A one-dimensional mixture of four Bose gases with contact repulsion

Spinless particles fill an infinite line, with ħ = 1, total density 1 and pair potentials λc δ(x − x′). We bound the ground-state energy per particle, E, at λ = 0.02, 0.1, 0.5 and 10.

Species | Density | Mass | c with A | c with B | c with C | c with D
A (boson) | 0.2 | 1 | 2 | 2 | 0 | 1
B (boson) | 0.3 | 0.5 | 2 | 5 | 1 | 0
C (boson) | 0.3 | 1.25 | 0 | 1 | 4 | 1
D (boson) | 0.2 | 1 | 1 | 0 | 1 | 4

Bounds on E and e(γ) are rounded outwards (lower ones down, upper ones up). Gaps come from the printed numbers.

A Lieb–Liniger gas of density n, inverse mass μ and coupling g has the energy density μn³e(γ)/2, with γ = g/(μn). Here e rises from γ at weak coupling to π²/3, and is enclosed from its integral equation, at the unrounded γ. The lowest state of any symmetry is bosonic, so this is a lower bound for any set of species that share μ and g. Split H into such pieces, where the μ's of those that hold a species add to at most its 1/mass, and the g's of those that hold a pair to at most its λc. The pieces' energies add to a lower bound.

λ | Piece | n | μ | g | γ | e(γ) ≥ | Energy
0.02 | AB | 0.5 | 1 | 0.04 | 0.0800 | 0.070811 | 0.004426
0.02 | BC | 0.6 | 0.27 | 0.02 | 0.123 | 0.10603 | 0.003092
0.02 | CD | 0.5 | 0.23 | 0.02 | 0.174 | 0.14508 | 0.002086
0.02 | B | 0.3 | 0.73 | 0.04 | 0.183 | 0.15167 | 0.001495
0.02 | C | 0.3 | 0.3 | 0.04 | 0.444 | 0.33137 | 0.001342
0.02 | D | 0.2 | 0.77 | 0.06 | 0.390 | 0.29615 | 0.000912
So E ≥ 0.01335. Unused coupling: AD 0.02.
0.1 | AB | 0.5 | 1 | 0.2 | 0.400 | 0.30291 | 0.018932
0.1 | BC | 0.6 | 0.28 | 0.1 | 0.595 | 0.42301 | 0.012792
0.1 | CD | 0.5 | 0.24 | 0.1 | 0.833 | 0.55472 | 0.008321
0.1 | B | 0.3 | 0.72 | 0.2 | 0.926 | 0.60234 | 0.005855
0.1 | C | 0.3 | 0.28 | 0.2 | 2.38 | 1.1753 | 0.004443
0.1 | D | 0.2 | 0.76 | 0.3 | 1.97 | 1.0411 | 0.003165
So E ≥ 0.0535. Unused coupling: AD 0.1.
0.5 | AB | 0.5 | 1 | 1 | 2.00 | 1.050 | 0.0656
0.5 | BC | 0.6 | 0.36 | 0.5 | 2.31 | 1.154 | 0.0449
0.5 | CD | 0.5 | 0.31 | 0.5 | 3.23 | 1.409 | 0.0273
0.5 | B | 0.3 | 0.64 | 1 | 5.21 | 1.802 | 0.0156
0.5 | C | 0.3 | 0.13 | 1 | 25.6 | 2.833 | 0.0050
0.5 | D | 0.2 | 0.69 | 1.5 | 10.9 | 2.368 | 0.0065
So E ≥ 0.164. Unused coupling: AD 0.5.
10 | AB | 0.5 | 1 | 20 | 40.0 | 2.984 | 0.1865
10 | BC | 0.6 | 0.8 | 10 | 20.8 | 2.743 | 0.2370
10 | B | 0.3 | 0.2 | 20 | 333 | 3.250 | 0.0088
10 | D | 0.2 | 1 | 40 | 200 | 3.225 | 0.0129
So E ≥ 0.445. Unused coupling: AD 10, CC 30, CD 10.

From above, a group of species shares one Lieb–Liniger wavefunction, with μ averaged over its particles and g over its pairs. Groups that overlap are independent, and add the mean field λc n n′ for each two of their species. Separate domains divide the line; n is then the density inside one, and its energy is weighted by its share.

λ | Group | Domain (share) | n | μ | g | γ | e(γ) ≤ | Energy
0.02 | A | 1 (1) | 0.2 | 1 | 0.04 | 0.200 | 0.1647 | 0.000659
0.02 | B | 1 (1) | 0.3 | 2 | 0.1 | 0.167 | 0.1396 | 0.003769
0.02 | C | 1 (1) | 0.3 | 0.8 | 0.08 | 0.333 | 0.2589 | 0.002796
0.02 | D | 1 (1) | 0.2 | 1 | 0.08 | 0.400 | 0.3030 | 0.001212
Mean field adds 0.006200, so E ≤ 0.01464.
0.1 | AB | 1 (1) | 0.5 | 1.6 | 0.308 | 0.385 | 0.2932 | 0.02932
0.1 | C | 1 (1) | 0.3 | 0.8 | 0.4 | 1.67 | 0.9284 | 0.01003
0.1 | D | 1 (1) | 0.2 | 1 | 0.4 | 2.00 | 1.051 | 0.00420
Mean field adds 0.01900, so E ≤ 0.0626.
0.5 | AB | 1 (1) | 0.5 | 1.6 | 1.54 | 1.93 | 1.024 | 0.1024
0.5 | C | 1 (1) | 0.3 | 0.8 | 2 | 8.33 | 2.178 | 0.0235
0.5 | D | 1 (1) | 0.2 | 1 | 2 | 10.0 | 2.311 | 0.0092
Mean field adds 0.0950, so E ≤ 0.231.
10 | A | 1 (0.44) | 5/11 | 1 | 20 | 44.0 | 3.011 | 0.0622
10 | C | 1 (0.44) | 15/22 | 0.8 | 40 | 73.3 | 3.118 | 0.1739
10 | B | 2 (0.56) | 15/28 | 2 | 50 | 46.7 | 3.026 | 0.2605
10 | D | 2 (0.56) | 5/14 | 1 | 40 | 112 | 3.176 | 0.0405
So E ≤ 0.538.

Method | λ = 0.02 | λ = 0.1 | λ = 0.5 | λ = 10
E ≥, pieces of one species (0.09 s per λ) | 0.00843 | 0.0317 | 0.083 | 0.144
E ≥, pieces of up to two species (0.09 s) | 0.01335 | 0.0535 | 0.164 | 0.445
E ≥, pieces of up to three species (0.09 s) | 0.01335 | 0.0535 | 0.164 | 0.445
E ≥, pieces of up to four species (0.09 s) | 0.01335 | 0.0535 | 0.164 | 0.445
E ≤, all independent | 0.01464 | 0.0628 | 0.239 | 3.245
E ≤, one group | 0.01557 | 0.0713 | 0.291 | 1.555
E ≤, all apart | 0.03409 | 0.1476 | 0.528 | 1.709
E ≤, best grouping | 0.01464 | 0.0626 | 0.231 | 0.538
best gap/upper bound | 8.8% | 15% | 29% | 17%